Ground state of 17 particles with the Coulomb repulsion 1/r on a spherical cap

17 identical classical particles lie on the part z ≥ −1/2 of the sphere ρ² + z² = 1 (ρ is the distance from the z axis). Each of the 136 pairs adds v = 1/r, with r the straight-line distance. Enclose the lowest energy E₀ over all configurations.

Bounds, including the cost of any other n, are rounded outwards (lower ones down, upper ones up). Gaps come from the printed bounds.

The tangent in r² at r = 1.46 gives v ≥ 1.0273 − 0.16067r² (rounded outwards). All points lie in a ball of squared radius 1, so Σ_pairs r² ≤ 289, and E₀ ≥ 93.2. A regular 17-gon at ρ = 1 has the distances 0.367, 0.722, 1.053, 1.347, 1.596, 1.79, 1.924, 1.991. Unrounded, they give v = 2.721, 1.384, 0.9498, 0.7422, 0.6266, 0.5586, 0.5198, 0.5021, so E₀ ≤ 136.1.

The best of 600 numerical descents (point group Cs), with its particles grouped by place on the meridian, and with distances and energies from the unrounded positions:
particles | ρ | z | azimuths φ (°) | nearest r | Σv within
3 | 0.49 | 0.873 | 68 188 308 | 0.83 to 0.84 | 3.54657
7 | 0.94 to 0.98 | 0.19 to 0.35 | 0 50 103 153 206 256 308 | 0.8 to 0.82 | 16.73195
7 | 0.866 | −0.5 | 25 77 128 179 232 281 335 | 0.73 to 0.74 | 18.63607
Pairs between rows add 18.56521 (1 with 2), 12.60113 (1 with 3), 37.29910 (2 with 3). The total, verified and rounded up, gives E₀ ≤ 107.381.

Let K(x, x′) = Σ_m K_m(s, s′) cos m(φ − φ′), s being the place on the meridian. If each K_m is a positive semidefinite form in a few functions of s, then Σ_ij K, with i = j included, is a sum of squares. Subtracting it and sharing the one-body terms among the pairs gives E₀ ≥ 136 min [v − 2K(x, x′) + W(x) + W(x′)] with W = −K(x, x)/16. With functions adapted to the trial configuration above, a semidefinite program picks K at sampled positions, and the minimum is then bounded rigorously on small cells that cover all positions. Its dual, the relaxed optimum, is a pair distribution that no configuration need have. The table gives its (uncertified) particle count and mean z in zones cut midway between the rows above, omitting zones with under 0.01 and merging neighbours whose means nearly coincide. Gaps are relative to 17a|v′(a)| = 21.1, with a = 0.804 the median nearest distance.
functions for m = 0, 1, … | relaxed optimum | lower bound | gap | seconds
4 2 1 | 7.23 at 0.64, 9.77 at −0.5 | 100.01 | 35% | 6.1
5 3 2 2 1 | 4.85 at 0.75, 3.75 at 0.25, 8.4 at −0.49 | 105.11 | 11% | 7.5
6 5 4 3 3 2 1 | 2.98 at 0.86, 6.63 at 0.29, 7.39 at −0.5 | 107.117 | 1.3% | 7.7
8 7 6 6 5 4 3 3 2 1 | 3.01 at 0.87, 6.87 at 0.28, 7.12 at −0.5 | 107.357 | 0.11% | 12
11 10 9 8 8 7 6 6 5 4 3 2 2 | 3.02 at 0.87, 6.89 at 0.28, 7.09 at −0.5 | 107.364 | 0.081% | 19

A harmonic costs nothing on a thin ring where its own sum vanishes. On the trial's first row of 7, the unrounded angles give Σ_ij cos m(φ − φ′) = 9×10⁻⁶, 5×10⁻⁵, 0.03, 0.05, 0.0004, 9×10⁻⁵, 48.67, 0.001, 0.0009, 0.33, 0.4, 0.003 for m = 1 to 12. Of the best kernel's gap of 0.017 (with shares from unrounded values), 31% is the trial's Σ_ij K, led by m = 0 (13%) and m = 4 (8%). Passing from sampled positions to whole cells loses 45%, and the rest is pairs above the minimum.

The number n of particles with z > cos(9π/16) ≈ −0.195 is 10 in the trial and 9.91 in the best kernel's relaxed optimum. Once n is fixed, pairs with two, one or no particles there can have separate minima. For n = 10 a new kernel gives 45 × 0.79334 + 70 × 0.787889 + 21 × 0.786431 ≥ 107.367. One more kernel is made for n = 0 to 9 together and one for n = 11 to 17 together (55 s in all), and each n takes the best bound from any kernel, the earlier ones included:
n | E, at least
0 to 7 | 108.063
8 | 107.819
9 | 107.547
10 | 107.367
11 | 107.602
12 | 107.892
13 to 17 | 108.138
Every ground state thus has n = 10, and any other n costs at least 0.16 more. In all, 107.367 ≤ E₀ ≤ 107.381, a gap of 0.066% against the tangent's 67%.